NH₆¹²⁺ as a centred hexagon, lowest π state: a lower bound from the local energy, built term by term

An electron moves around these fixed nuclei, with positions (x, y, z) in bohr:
  1: charge 7 at (0, 0, 0)
  2: charge 1 at (0.7, 0, 0)
  3: charge 1 at (0.35, 0.606, 0)
  4: charge 1 at (−0.35, 0.606, 0)
  5: charge 1 at (−0.7, 0, 0)
  6: charge 1 at (−0.35, −0.606, 0)
  7: charge 1 at (0.35, −0.606, 0)
E is the lowest level that is odd in z. In atomic units, without the constant repulsion between the nuclei, H = −∇²/2 + V, where V is the sum over the nuclei of −(charge)/(distance from the nucleus). The lowest such state is χ = z times a positive function, as it has no nodes beyond those that its symmetry forces. Since ∇²χ = 0, ∇²(χf) = χΔf, where Δf = ∇²f + 2∇χ·∇f/χ.
A variational calculation with many Gaussians gives E ≈ −13.144 (computed). The task is to prove a lower bound without a basis set.

Terms that are alike share a coefficient, and are written as sums:
  Σ is over all the nuclei
  Σ_A is over nucleus 1
  Σ_B is over nuclei 2, 3, 4, 5, 6 and 7
  Σ_K is over the pairs (1, 2), (1, 3), (1, 4), (1, 5), (1, 6) and (1, 7), 0.70 apart
  Σ_L is over the pairs (2, 3), (2, 7), (3, 4), (4, 5), (5, 6) and (6, 7), 0.70 apart
  Σ_T is over the triples (1, 2, 3), (1, 2, 7), (1, 3, 4), (1, 4, 5), (1, 5, 6) and (1, 6, 7)
Inside a sum, a, b and d are the electron's distances from the first, second and third nucleus. So |∇a| = 1 and Δa = 4/a, and c = ∇a·∇b is the cosine of the angle between the directions to the two nuclei. Also r² = x² + y² + z².

The local energy of φ = χ exp(−S) is
  W = Hφ/φ = V + ΔS/2 − |∇S|²/2.
For any state ψ of this symmetry, integration by parts gives ⟨ψ|H − W|ψ⟩ = ∫|∇ψ − ψ∇φ/φ|²/2 ≥ 0, so E ≥ inf W (Barta's inequality). Here S must be finite inside the region. It may have cusps, but no kink across a surface, which would add a delta function to W. W is concave in the coefficients of S, so optimizing them is a convex problem with one constraint for each configuration, and only a few constraints are active. Adding a multiple of f to S changes W at the rate Δf/2 − ∇S·∇f. It can raise the best bound by at most its coefficient times the sum of these rates, weighted by the active constraints' Lagrange multipliers. Limits are for ε → 0⁺. Where W diverges, the constraint is that its leading coefficient is not negative, and the rates are those of that coefficient. The rates use the printed coefficients. Multipliers and optimized values are only computed. The multipliers add up to 1, apart from those where W diverges, and negligible ones are left out. “Proved” means that W ≥ the bound was verified for all configurations by interval arithmetic on boxes, with 1/r as a coordinate far away, and with each pole bounded through its coefficient. Proved bounds are rounded down, and the gaps and their percentages come from the bounds and E as printed.

Start with S = α Σ_A(a) + β Σ_B(a), a product of orbitals on all the nuclei. W's poles at the nuclei must not be negative, so α ≥ 7/2 and β ≥ 1/2. But far away all the ∇a are parallel, so |∇S|² tends to at least 169/4, and the best bound is only −169/8. S needs each cusp only near its own nucleus.

Each new term comes from a scan of simple ones, with additive constants sized from the variational calculation. Every candidate in turn is added, with all the coefficients roughly optimized, and one is picked by how close its bound comes to the computed E, with a penalty for a long formula. The other candidates shown are sampled afterwards, favouring those that gain, but leaving out any that beat it or nearly tie. Pairs of the candidates shown are tried too, though some may be skipped. A pair is kept only if it looks clearly better than those tried that include the term picked and have no tiny coefficient. The search also tries dropping a term that it added earlier. These tries are reported only when they are adopted.

Round 1. About 130 candidates are tried for a term γf, including these:
  f = ln(1 + r²), Δf = 10/(1 + r²) − 4r²/(1 + r²)².
  f = ln(Σ(exp(−4a))), for which, with m for the sum, ∇m = Σ((−4 exp(−4a))∇a), Δm = Σ((16 − 16/a) exp(−4a)) and Δf = Δm/m − |∇m|²/m².
  f = Σ_L(1/(1 + ab)), Δf = Σ_L(−4a/(b(1 + ab)²) − 4b/(a(1 + ab)²) − 2c/(1 + ab)² + 2a²/(1 + ab)³ + 2b²/(1 + ab)³ + 4abc/(1 + ab)³).
  f = ln(0.3 + r²), Δf = 10/(0.3 + r²) − 4r²/(0.3 + r²)².
  f = 1/Σ(1/(1 + a)), for which, with m for the sum, ∇m = Σ((−1/(1 + a)²)∇a), Δm = Σ(2/(1 + a)³ − 4/(a(1 + a)²)) and Δf = 2|∇m|²/m³ − Δm/m².
  f = ln(10 Σ_A(exp(−2a)) + Σ_B(exp(−2a))).
With all the coefficients optimized again:
  f | best γ | bound
  ln(1 + r²) | no gain (meaning under about 1% of what is left to gain)
  ln(Σ(exp(−4a))) | −0.13 | −13.43
  Σ_L(1/(1 + ab)) | −0.51 | −13.74
  ln(0.3 + r²) | no gain
  1/Σ(1/(1 + a)) | 11 | −13.48
  ln(10 Σ_A(exp(−2a)) + Σ_B(exp(−2a))) | −0.78 | −13.26
Keep ln(10 Σ_A(exp(−2a)) + Σ_B(exp(−2a))), so that S = α Σ_A(a) + β Σ_B(a) + γ ln(10 Σ_A(exp(−2a)) + Σ_B(exp(−2a))).
With γ = −0.784, β = 0.16 and α = 2.135, E ≥ −13.268 is proved, which leaves a gap of 0.12 to the computed E.
At the optimum, the active constraints are:
  (1) (0, 0, 0.48), 0.48 from nucleus 1: multiplier 0.81
  (2) (0, 0.8, 0), 0.40 from nuclei 3 and 4: multiplier 0.19
  (3) (ε, 0, 0), on nucleus 1: εW → 2α − 3.48γ − 7 (to three digits), multiplier 0.11

Round 2. About 110 candidates are tried for a term δf, including these:
  f = Σ_T(ln(a² + b² + d²)).
  f = Σ_K(1/(a² + b²)), Δf = Σ_K(−20/(a² + b²)² + 8a²/(a² + b²)³ + 8b²/(a² + b²)³ + 16abc/(a² + b²)³).
  f = Σ_T(ln(a + b + d)).
  f = Σ_L(ab/(a + b)), Δf = Σ_L(4a/(b(a + b)) + 4b/(a(a + b)) + 2c/(a + b) − 2a(3 + c)/(a + b)² − 2b(3 + c)/(a + b)² + 4ab(1 + c)/(a + b)³).
  f = Σ_K((a − b)⁴), Δf = Σ_K(16(a − b)³/a − 16(a − b)³/b + 24(1 − c)(a − b)²).
  f = Σ_L(ln(1 + (a − b)²)), Δf = Σ_L(8(a − b)/(a(1 + (a − b)²)) − 8(a − b)/(b(1 + (a − b)²)) + 4(1 − c)/(1 + (a − b)²) + 8(a − b)²(c − 1)/(1 + (a − b)²)²).
  f = Σ_T(1/(a + b + d)).
With all the coefficients optimized again:
  f | rates at (1), (2), (3) | weighted sum | best δ | bound
  Σ_T(ln(a² + b² + d²)) | −3.7, −14, 0 | −5.7 | −0.019 | −13.197
  Σ_K(1/(a² + b²)) | 25, 23, 0 | 25 | 0.0023 | −13.213
  Σ_T(ln(a + b + d)) | −3.7, −5.7, 8.6 | −3.1 | −0.040 | −13.182
  Σ_L(ab/(a + b)) | −0.48, −0.0050, 0 | −0.39 | −0.026 | −13.261
  Σ_K((a − b)⁴) | 4.2, −1.8, −16 | 1.3 | 0.0025 | −13.262
  Σ_L(ln(1 + (a − b)²)) | 4.1, −6.0, 0 | 2.2 | 0.0071 | −13.251
  Σ_T(1/(a + b + d)) | 3.6, 2.7, −6.1 | 2.8 | 0.031 | −13.210
Keep Σ_T(ln(a + b + d)), so that S = α Σ_A(a) + β Σ_B(a) + γ ln(10 Σ_A(exp(−2a)) + Σ_B(exp(−2a))) + δ Σ_T(ln(a + b + d)).
With δ = −0.04, γ = −0.96, β = 0.175 and α = 2, E ≥ −13.183 is proved, which leaves a gap of 0.039.
At the optimum, the active constraints are:
  (1) (0, 0.34, 0.54), 0.64 from nucleus 1: multiplier 0.79
  (2) (0, 0.4, 0), 0.40 from nucleus 1: multiplier 0.21
  (3) (ε, 0, 0), on nucleus 1: εW → 2α − 3.48γ + 8.57δ − 7 (to three digits), multiplier 0.27

Round 3. About 80 candidates are tried for a term ηf, including these:
  f = Σ_K(a/(a + b)), Δf = Σ_K(4/(a(a + b)) − 2(3 + c)/(a + b)² − 4a/(b(a + b)²) + 4a(1 + c)/(a + b)³).
  f = Σ_L(1/(a² + b²)), Δf = Σ_L(−20/(a² + b²)² + 8a²/(a² + b²)³ + 8b²/(a² + b²)³ + 16abc/(a² + b²)³).
  f = Σ_L(ln(a² + b²)), Δf = Σ_L(20/(a² + b²) − 4a²/(a² + b²)² − 4b²/(a² + b²)² − 8abc/(a² + b²)²).
  f = Σ_K(1/(0.1 + ab)), Δf = Σ_K(−4a/(b(0.1 + ab)²) − 4b/(a(0.1 + ab)²) − 2c/(0.1 + ab)² + 2a²/(0.1 + ab)³ + 2b²/(0.1 + ab)³ + 4abc/(0.1 + ab)³).
  f = Σ_K(a/(0.5 + b)), Δf = Σ_K(4/(a(0.5 + b)) − 4a/(b(0.5 + b)²) − 2c/(0.5 + b)² + 2a/(0.5 + b)³).
  f = Σ_L(ln(1 + (a − b)²)).
With all the coefficients optimized again:
  f | rates at (1), (2), (3) | weighted sum | best η | bound
  Σ_K(a/(a + b)) | −2.6, −4.9, 17 | 1.5 | 0.015 | −13.160
  Σ_L(1/(a² + b²)) | 13, −100, 0 | −11 | −0.0032 | −13.175
  Σ_L(ln(a² + b²)) | −10.4, 43.0, 0 | 0.81 | 0.0049 | −13.180
  Σ_K(1/(0.1 + ab)) | 44, −39, −840 | −200 | −0.00043 | −13.161
  Σ_K(a/(0.5 + b)) | −4.4, 2.3, 10 | −0.29 | −0.039 | −13.172
  Σ_L(ln(1 + (a − b)²)) | 1.0, −5.0, 0 | −0.26 | −0.0050 | −13.182
Keep Σ_K(a/(a + b)), so that S = α Σ_A(a) + β Σ_B(a) + γ ln(10 Σ_A(exp(−2a)) + Σ_B(exp(−2a))) + δ Σ_T(ln(a + b + d)) + η Σ_K(a/(a + b)).
With η = 0.0153, δ = −0.038, γ = −0.865, β = 0.2022 and α = 2.0263, E ≥ −13.1598 is proved, which leaves a gap of 0.016.

In all, S = 2.0263 Σ_A(a) + 0.2022 Σ_B(a) − 0.865 ln(10 Σ_A(exp(−2a)) + Σ_B(exp(−2a))) − 0.038 Σ_T(ln(a + b + d)) + 0.0153 Σ_K(a/(a + b))
gives E ≥ −13.1598. The gap is 0.12% of the binding energy, −E.